Weighted cluster bounds for the pair-hopping model on a two-dimensional net with triangles, 12-rings and six sites per cell at n = 1

Spin-½ electrons move on an infinite two-dimensional lattice with sites A, B, C, D, E and F in each cell. Each cell's bonds, with the far end's cell offset in brackets, are of three types:
  α: A–D, C–D, C–E, A–E(0,1)
  β: B–D, D–F, E–B(1,1), E–F(1,1)
  γ: B–F
Coordination numbers are 2 for A and C, 3 for B and F, and 4 for D and E.

  H = Σ_bonds [−t T_ij − W P_ij] + Σ_sites U d_i,

with T_ij = Σ_σ (c†_iσ c_jσ + h.c.), n_i = n_i↑ + n_i↓, d_i = n_i↑ n_i↓ and P_ij = c†_i↑ c†_i↓ c_j↓ c_j↑ + h.c. Here t = 1, W = 2 and U = 4. There is n = 1 electron per site, and e is the ground-state energy per site. How well do clusters of 2 to 8 sites bound e from below?

Bounds are rounded outwards (lower ones down, upper ones up), and levels are rounded down unless marked “about”. Unless stated otherwise, gaps and percentages come from the printed numbers.

Single bonds. Sharing each site's terms equally among its bonds writes H − μ Σ n_i, with μ = 2, as a sum of two-site operators h.
  α, 4 per cell (1 = A, 2 = D): h = −T_12 − 2 P_12 + 2 d_1 + d_2 − n_1 − 0.5 n_2. With N = 0 to 4 electrons the lowest levels are 0, −0.75 − 0.25√17 ≥ −1.7808, −1.75 − 0.25√65 ≥ −3.7656, −0.75 − 0.25√17 ≥ −1.7808 and 0.
  β, 4 per cell (1 = B, 2 = D): h = −T_12 − 2 P_12 + (4/3) d_1 + d_2 − (2/3) n_1 − 0.5 n_2. The levels are 0, −7/12 − (1/12)√145 ≥ −1.5868, −19/12 − (1/12)√601 ≥ −3.6263, −7/12 − (1/12)√145 ≥ −1.5868 and 0.
  γ, 1 per cell (1 = B, 2 = F): h = −T_12 − 2 P_12 + (4/3)(d_1 + d_2) − (2/3)(n_1 + n_2). The levels are 0, −5/3, −5/3 − (1/3)√37 ≥ −3.6943, −5/3 and 0.
A cell has ⟨Σ n_i⟩ = 6, so e ≥ [4 × (−3.7656) + 4 × (−3.6263) − 3.6943 + 2 × 6]/6 ≥ −3.5437.

Upper bounds come from trial states. Uncorrelated sites, filled at random so as to minimize just the on-site terms, have energy 0. A Hartree–Fock state in a doubled cell (local spins up to 0.20, hardly any net spin) gives e ≤ −0.8462. Separate strips holding 17/18 of the bonds, in matrix-product states of bond dimension 120, give e ≤ −0.9083. A gap is the distance from a lower bound to −0.9083, relative to the energy 0.9083 gained over the uncorrelated sites.

Anderson's clusters. Averaging a ground state over the lattice's symmetries keeps its energy and gives equivalent terms equal means. The equivalent sites are A ~ C, B ~ F and D ~ E. So if a cluster operator h has the same total coefficient, for each type of term, as one cell of H − μ Σ n_i, then 6e − 6μ = ⟨h⟩, which is at least the lowest level λ of h over all sectors of particle number and Sᶻ. Each bound has its own best μ, and a cluster's means refer to a mixture of the lowest states of h with the right density. Several clusters (I, II, …) may share h, and then their λ add. In equal sharing, each of them counts once for every symmetric copy that it has per cell. The table gives the lower bound on e when each total is shared equally, and when the shares are optimized. Sites are named by position, so B10 is site B of cell (1,0).
row | sites | shape | bonds | largest sector | equal weights | optimized | gap | seconds
(a) | B00 D00 F00; A00 B00 D00 | triangle; path | 2β 1γ; 1α 1β | 9 | −2.0311 | −1.8562 | 104% | 0.1
(b) | B00 D00 F00; A00 D00 E01 | triangle; path | 2β 1γ; 2α | 9 | −1.7466 | −1.6883 | 86% | <0.1
(c) | A00 B00 D00 F00 | triangle, one dangling site | 1α 2β 1γ | 36 | −1.7135 | −1.7135 | 89% | <0.1
(d) | A00 E01 B12 D12 F12 | two triangles, one dangling site | 1α 4β 1γ | 100 | −1.8516 | −1.6930 | 86% | 0.1
(e) | A00 C01 E01 B12 D12 F12 | two triangles, two dangling sites | 2α 4β 1γ | 400 | −1.2559 | −1.1348 | 25% | 0.2
(f) | A00 C01 E01 A12 B12 D12 F12 | two triangles, three dangling sites | 3α 4β 1γ | 1225 | −1.3128 | −1.1348 | 25% | 0.9
(g) | A00 D00 C01 E01 B12 D12 F12 | two triangles, three dangling sites | 3α 4β 1γ | 1225 | −1.2916 | −1.0839 | 19% | 1
(h) | A00 B00 D00 F00 E01 B12 D12 F12 | three triangles | 2α 6β 2γ | 4900 | −1.3105 | −1.2286 | 35% | 4
(i) | A00 C01 E01 A12 B12 C12 D12 F12 | two triangles, four dangling sites | 4α 4β 1γ | 4900 | −1.1313 | −1.1313 | 25% | 2
With equal weights (d), (f), (g) and (h) each lose to some smaller cluster. Optimized, (g) with 7 sites beats every equal-weight row. At equal size, optimized (i) beats (h) despite having fewer bonds.

Number the sites as listed, from 1. Row (a) has bonds β 12 23, γ 13 in I and α 13, β 23 in II. Its optimized weights, at μ = 2.57, round to
  h on I = −1.85(T_12 + T_23)/2 − T_13 − 2.09(P_12 + P_23)/2 − 2 P_13 + 7.25(d_1 + d_3)/2 + 0.42 d_2 − 5.02(n_1 + n_3)/2 − 0.92 n_2.
  h on II = −4 T_13 − 2.15 T_23 − 8 P_13 − 5.91 P_23 + 8 d_1 + 0.75 d_2 + 7.58 d_3 − 5.14 n_1 − 0.12 n_2 − 4.22 n_3.
With 0, 1, 2, … electrons the lowest levels are about 0.00, −4.06, −7.947, −7.943, −7.929, −6.33, −4.21 on I; 0.00, −8.95, −18.619, −18.616, −18.614, −10.12, −2.63 on II. The proved minima give e ≥ [−7.9475 − 18.6194 + 2.57 × 6]/6 ≥ −1.8579. A separate certificate, not shown, has less rounded coefficients, and its own minima over all particle numbers give −1.8562.

Row (b) has bonds β 12 23, γ 13 in I and α 12 13 in II. Its optimized weights, at μ = 2.43, round to
  h on I = −4(T_12 + T_23)/2 − T_13 − 8(P_12 + P_23)/2 − 2 P_13 + 8(d_1 + d_3)/2 + 5.7 d_2 − 4.86(n_1 + n_3)/2 − 3.7 n_2.
  h on II = −4(T_12 + T_13)/2 − 8(P_12 + P_13)/2 + 8 d_1 + 2.3(d_2 + d_3)/2 − 4.86 n_1 − 1.16(n_2 + n_3)/2.
The levels are about 0.00, −6.40, −13.420, −13.415, −12.50, −7.62, −3.42 on I; 0.00, −6.27, −11.294, −11.294, −11.295, −6.70, −1.74 on II. The proved minima give e ≥ [−13.4200 − 11.2952 + 2.43 × 6]/6 = −1.6892. A separate certificate with less rounded coefficients gives −1.6883.

Row (e) has bonds α 13 23, β 34 36 45 56, γ 46. In its certificate, at μ = 3.06, h is the sum over rows of the coefficient times the average of the operators.
operators | equal share | mean at equal shares (uncertified) | optimized coefficient, rounded
T_ij on β bonds, total −4:
  T_34, T_36 | 1/2 | 0.34 | −2.6
  T_45, T_56 | 1/2 | 0.48 | −1.4
d_i on D and E, total 8:
  d_3 | 1/2 | 0.26 | 7.83
  d_5 | 1/2 | 0.12 | 0.17
P_ij on β bonds, total −8:
  P_34, P_36 | 1/2 | 0.05 | −6.63
  P_45, P_56 | 1/2 | 0.05 | −1.37
n_i on D and E, total −6.12:
  n_3 | 1/2 | 1.00 | −5.78
  n_5 | 1/2 | 1.09 | −0.34
The terms that leave no choice add −4(T_13 + T_23)/2 − T_46 + 8(d_1 + d_2)/2 + 8(d_4 + d_6)/2 − 8(P_13 + P_23)/2 − 2 P_46 − 6.12(n_1 + n_2)/2 − 6.12(n_4 + n_6)/2.
The levels are about 0.00, −8.19, −16.21, −19.69, −23.11, −25.172, −25.169, −25.165, −25.08, −24.00, −22.57, −17.55, −12.72. The proved minimum gives e ≥ [−25.1723 + 3.06 × 6]/6 ≥ −1.1354. A separate certificate with less rounded coefficients gives −1.1348. Equal weights let ⟨T_45⟩ exceed ⟨T_34⟩ by 0.14, and the optimum brings both to about 0.45.

Reweighting (e) gains 0.1211, or 35% of its gap at equal weights. By the unrounded bounds of separate runs, reweighting only d_i gives 17% of that gain, only T_ij gives 5%, only n_i gives 4% and only P_ij gives under 1%. Reweighting all but d_i gives 10%, all but T_ij gives 88%, all but n_i gives 35% and all but P_ij gives 80%.

The gap 0.2265 of (e) splits among the terms of H by the difference of their uncertified means:
term | coefficient per site | mean in the bound | in the best trial state | part of the gap
T_ij on α bonds | −2/3 | 1.2719 | 1.0150 | 0.1713
T_ij on β bonds | −2/3 | 0.4504 | 0.5208 | −0.0469
T_ij on γ bonds | −1/6 | 1.6577 | 1.5828 | 0.0125
d_i on A and C | 4/3 | 0.1586 | 0.2205 | 0.0825
d_i on B and F | 4/3 | 0.1685 | 0.1475 | −0.0280
d_i on D and E | 4/3 | 0.2616 | 0.2107 | −0.0679
P_ij on α bonds | −4/3 | 0.2030 | 0.1408 | 0.0829
P_ij on β bonds | −4/3 | 0.0953 | 0.0882 | 0.0095
P_ij on γ bonds | −1/3 | 0.2927 | 0.2610 | 0.0106

Result: −1.0839 ≤ e ≤ −0.9083, a gap of 19%. The lower bound comes from row (g), by a separate certificate that is not shown. The best mean-field energy found, −0.8462, is too high by 0.0621 to 0.2377.